Energy bounds for the spin-½ Heisenberg–Ising chain with silver-mean bonds

An infinite chain has spins Sₙ of length ½ (ħ = 1). A bond of type A adds Sₙ·Sₙ₊₁ to H, and one of type B adds 0.25 SᶻₙSᶻₙ₊₁. The letters are those of the infinite word that A → AAB, B → A generates. Bound the ground-state energy per site, e.

Bounds are rounded outwards (lower ones down, upper ones up). Gaps come from the printed bounds.

The word begins AABAABAAABAABAAABAABAABA. The letter counts transform by [[2, 1], [1, 0]], with leading eigenvalue 1 + √2, so A and B have frequencies √2/2 and (2 − √2)/2. Counting longer words in the substituted ones gives theirs likewise. Share each term equally among the windows of three spins that hold it. H is the sum of the windows' operators, so e is at least the mean of their lowest levels.

bonds | frequency | operator | lowest level
AA | −1 + √2 | 0.5 S₁·S₂ + 0.5 S₂·S₃ | −0.5
AB | (2 − √2)/2 | 0.5 S₁·S₂ + 0.125 Sᶻ₂Sᶻ₃ | −(4 + √65)/32 ≈ −0.37695
BA | (2 − √2)/2 | 0.125 Sᶻ₁Sᶻ₂ + 0.5 S₂·S₃ | −(4 + √65)/32 ≈ −0.37695

So e ≥ −0.4280.

On four spins equal shares give −0.4158. Shares may depend on the word, if they still add up along the chain. These optimized and rounded ones do better:

bonds | frequency | operator | lowest level
AAA | (−4 + 3√2)/2 | 0.4 S₁·S₂ + 0.2 S₂·S₃ + 0.4 S₃·S₄ | −(5 + 2√13)/20 ≈ −0.6106
AAB | (2 − √2)/2 | 0.4 S₁·S₂ + 0.6 S₂·S₃ + 0.15 Sᶻ₃Sᶻ₄ | −0.5335
ABA | (2 − √2)/2 | 0 | 0
BAA | (2 − √2)/2 | 0.1 Sᶻ₁Sᶻ₂ + 0.6 S₂·S₃ + 0.4 S₃·S₄ | −0.5268

So e ≥ −0.3847.

On five spins equal shares give −0.4016. These optimized and rounded ones do better:

bonds | frequency | operator | lowest level
AAAB | (−4 + 3√2)/2 | 0.2 S₁·S₂ + 0.5 S₂·S₃ + 0.8 S₃·S₄ + 0.15 Sᶻ₄Sᶻ₅ | −0.8108
AABA | (2 − √2)/2 | 0 | 0
ABAA | (2 − √2)/2 | 0 | 0
BAAA | (−4 + 3√2)/2 | 0.1 Sᶻ₁Sᶻ₂ + 0.8 S₂·S₃ + 0.5 S₃·S₄ + 0.2 S₄·S₅ | −0.8093
BAAB | 3 − 2√2 | 0.1 Sᶻ₁Sᶻ₂ + S₂·S₃ + S₃·S₄ + 0.15 Sᶻ₄Sᶻ₅ | −1.0423

So e ≥ −0.3754.

From above, cut the chain into blocks in symmetrized ground states, so that cut bonds average to zero. For example, open blocks have ground energies −0.750 for A, −0.063 for B, −1.616 for AAA, −1.043 for AAB and −1.502 for ABA. Optimized cuts give e ≤ −0.313 for blocks of up to 2 spins, −0.3675 for 4, −0.3690 for 6, −0.3693 for 8, −0.3695 for 10, −0.3695 for 12 and −0.3697 for 14. With up to six, the main blocks are AAA (48.5% of the spins), AABAA (30.2%) and AA (21.3%). After 8 substitutions A and B become blocks of 1393 and 577 spins that tile the chain with the frequencies of A and B. On them, matrix-product states of bond dimension 16 have energies of at most −515.15 and −213.60, so the mean energy over the mean length gives e ≤ −0.3698.

In the optimized lower bounds below, each window may pass to the next any operator on their common spins, which can beat the shares printed above. A gap is the distance to −0.3698, as a fraction of |e| ≈ 0.3698.

spins | words | equal shares | gap | optimized | gap | time
3 | 3 | −0.4280 | 16% | −0.4280 | 16% | 0.1 s
4 | 4 | −0.4158 | 12% | −0.3845 | 4.0% | 0.2 s
5 | 5 | −0.4016 | 8.6% | −0.3749 | 1.4% | 0.4 s
6 | 6 | −0.397 | 7.4% | −0.3735 | 1.0% | 0.8 s
7 | 7 | −0.393 | 6.3% | −0.3731 | 0.89% | 6 s

Hence −0.3731 ≤ e ≤ −0.3698. The lower bound comes from the optimized windows of seven spins in this table, by a separate certificate that is not printed.